Quantum free energy of a triangle of quartic wells at T = 1/2

With ħ and Boltzmann's constant 1, H = (p_x² + p_y² + p_z²)/2 + V on the whole of space, and V = −x² + (1/4)xy + (1/4)xz − y² + (1/4)yz − z² + (1/2)x⁴ + (1/2)y⁴ + (1/2)z⁴. Bound F = −T ln Z, where Z = tr e^(−H/T).

Bounds are rounded outwards (lower ones down, upper ones up), and the gaps between them come from the printed numbers, unless stated otherwise.

Take a Gaussian state centred at 0 with covariances [8/15, −1/15, −1/15; −1/15, 8/15, −1/15; −1/15, −1/15, 8/15] in position and [13/18, 1/18, 1/18; 1/18, 13/18, 1/18; 1/18, 1/18, 13/18] in momentum. By Wick, ⟨x⁴⟩ = 64/75, ⟨y⁴⟩ = 64/75, ⟨z⁴⟩ = 64/75, ⟨x²⟩ = 8/15, ⟨xy⟩ = −1/15, ⟨xz⟩ = −1/15, ⟨y²⟩ = 8/15, ⟨yz⟩ = −1/15 and ⟨z²⟩ = 8/15, so ⟨H⟩ = 13/12 + 32/75 + 32/75 + 32/75 − 8/15 − 1/60 − 1/60 − 8/15 − 1/60 − 8/15 = 107/150. The covariances' product has eigenvalues (n + ½)² = 1/3, 2/5, 2/5, and those Bose occupations give the entropy S = Σ[(n + 1)ln(n + 1) − n ln n] ≈ 1.0955. Any state has ⟨H⟩ − TS ≥ F (Gibbs–Bogoliubov), so F ≤ 0.1656.

Oscillator states |n,m,l⟩ of frequencies 6/5, 6/5 and 6/5 have ⟨H⟩ = (25/48)n² + (25/48)m² + (25/48)l² + (23/80)n + (23/80)m + (23/80)l + 69/160, whose lowest values are 0.431, 1.240, 1.240, 1.240, 2.048, 2.048, 2.048. By Peierls's inequality their Boltzmann factors sum to at most Z, so all those with n, m, l ≤ 9 together give F ≤ 0.1535.

From below, V = (2/7)x² + (1/4)xy + (1/4)xz + (2/7)y² + (1/4)yz + (2/7)z² − 243/98 + P with P = (1/2)(x² − 9/7)² + (1/2)(y² − 9/7)² + (1/2)(z² − 9/7)² ≥ 0. Dropping P lowers every level, and leaves a harmonic well with floor −243/98, Hessian [4/7, 1/4, 1/4; 1/4, 4/7, 1/4; 1/4, 1/4, 4/7] and ω² = 9/28, 9/28, 15/14. The floor plus Σ T ln(2 sinh(ω/2T)), about −2.4796 + 0.0893 + 0.0893 + 0.4501, gives F ≥ −1.8509.

Another split, picked for its gap in a larger basis, is V = (4/3)x² + (1/4)xy + (1/4)xz + (4/3)y² + (1/4)yz + (4/3)z² − 49/6 + P with P = (1/2)(x² − 7/3)² + (1/2)(y² − 7/3)² + (1/2)(z² − 7/3)². Now keep P, and let Π project on the harmonic well's states of few quanta. The levels of ΠHΠ bound F from above. Replacing P by the smaller PΠ(ΠPΠ)⁻¹ΠP (Bazley–Fox) bounds it from below, and changes only finitely many harmonic levels, so the rest sum exactly. Gaps are relative to the estimated mean energy above V's minimum, Δ ≈ 2.40.
quanta | states | F ≥ | F ≤ | gap/Δ | time
1 | 4 | −3.455 | 0.454 | 163% | 0.01 s
2 | 10 | −2.162 | 0.106 | 95% | 0.02 s
3 | 20 | −0.967 | −0.015 | 40% | 0.02 s
4 | 35 | −0.351 | −0.076 | 11% | 0.04 s
6 | 84 | −0.157 | −0.125 | 1.3% | 0.1 s
8 | 165 | −0.1418 | −0.1357 | 0.25% | 0.2 s
11 | 364 | −0.13912 | −0.13860 | 0.022% | 1 s
14 | 680 | −0.138921 | −0.138870 | 0.0021% | 4 s
With 84 states the first levels lie in [0.165, 0.175], [0.80, 0.85], [0.80, 0.85], [1.21, 1.26], [1.57, 1.62], [1.57, 1.62], [1.91, 1.96]. With the first split, 84 states would leave an unrounded gap of 22% of Δ. That split's harmonic bound beats the first row's lower bound.

These are the bounds on F over a range of temperatures, with each simple method's parameters chosen anew.
T | harmonic: F ≥ | 680 states | Gaussian: F ≤ | Peierls: F ≤
1 | −3.308 | [−1.200, −1.199] | −0.720 | −0.845
1/2 | −1.851 | [−0.139, −0.138] | 0.166 | 0.154
1/4 | −1.414 | [0.131, 0.132] | 0.343 | 0.362
1/8 | −1.310 | [0.168, 0.169] | 0.356 | 0.375